Delsarte–Yudin bounds for 4 particles on a circle with the soft-core repulsion 1/(1 + (r/1.2)³)

N = 4 classical particles lie on the unit circle in ℝ², and r is the chord between two. The energy E sums 1/(1 + (r/1.2)³) over all 6 pairs, and E₀ is its minimum. Particles may coincide.

Bounds, including those on the energy's second difference in N, are rounded outwards (lower ones down, upper ones up). Gaps and the slack on the trial come from the printed bounds.

Write 1/(1 + (r/1.2)³) as f(t), with t = x·y = 1 − r²/2. For a pair at the angle θ put P_k(t) = cos kθ. By the addition theorem, each structure factor S_k = 1 + (1/2) Σ_pairs P_k(t) is a sum of squares. For h = Σ c_k P_k,
E = 8 c₀ − 2 h(1) + Σ_pairs (f − h) + 2 Σ_(k≥1) c_k S_k,
so E₀ ≥ 8 c₀ − 2 h(1) if h ≤ f and c₁, c₂, … ≥ 0. Numerically f = 0.495 + 0.413 P₁ + 0.109 P₂ + 0.00955 P₃ − 0.0101 P₄ − 0.00840 P₅ − 0.00439 P₆ + … The negative P₄ term rules out h = f.

Linear programs find h, and interval arithmetic proves h ≤ f. The dual optimum (uncertified) gives a particle w partners at each contact point t, and its first negative S_k shows the least degree worth trying next.
degree | t (w) with w ≥ 0.01 | f(t) | lower bound | next S_k ≤ −0.002 (k ≤ 30) | seconds
1 | −0.333 (3) | 0.284 | 1.704 | S₂ = −1.3 | 0.06
2 | −1 (1), 0 (2) | 0.178, 0.379 | 1.8722412 | – | 0.07

The best of 300 descents has, numerically, the same distances around every particle. Its pairs lie at t = −1 (×2), 0 (×4), where f = 0.1776, 0.3792. Its S_k start 0, 0, 0, 4.0, 0, 0. Its verified energy gives 1.8722412 ≤ E₀ ≤ 1.8722413. Random positions average 2.971, so the correlation energy (the amount that the upper bound saves) is 1.099. Relative to the correlation energy, the gap is 15% at degree 1 and under 0.0001% at 2.

A short certificate is exactly
h = 0.455001 + 0.35313 P₁ + 0.07576 P₂,
with h ≤ f proved on 14 subintervals. It has h(1) = 0.883891 against f(1) = 1, so E₀ ≥ 1.8722260. Its slack on the trial is 1.53×10⁻⁵. From unrounded values, the S_k supply under 0.1% of that. The table shares out the rest, assigning the trial's pairs to the nearest local minimum of f − h.
t | P₁, P₂ | f | h | pairs | share of slack
−1 | −1, 1 | 0.177632 | 0.177631 | 2 | 7.6%
2×10⁻⁵ | 2×10⁻⁵, −1 | 0.379252 | 0.379248 | 4 | 92.4%
1 | 1, 1 | 1.000000 | 0.883891 | 0 | 0%

The same h gives E₀ ≥ 0.2275005N² − 0.4419455N for every N.
N | lower | upper
3 | 0.7216 | 0.7487
4 | 1.8722260 | 1.8722413
5 | 3.477 | 3.581
6 | 5.538 | 5.831
With the best bounds for 4, this puts E₀(5) − 2E₀(4) + E₀(3) between 0.45 and 0.59.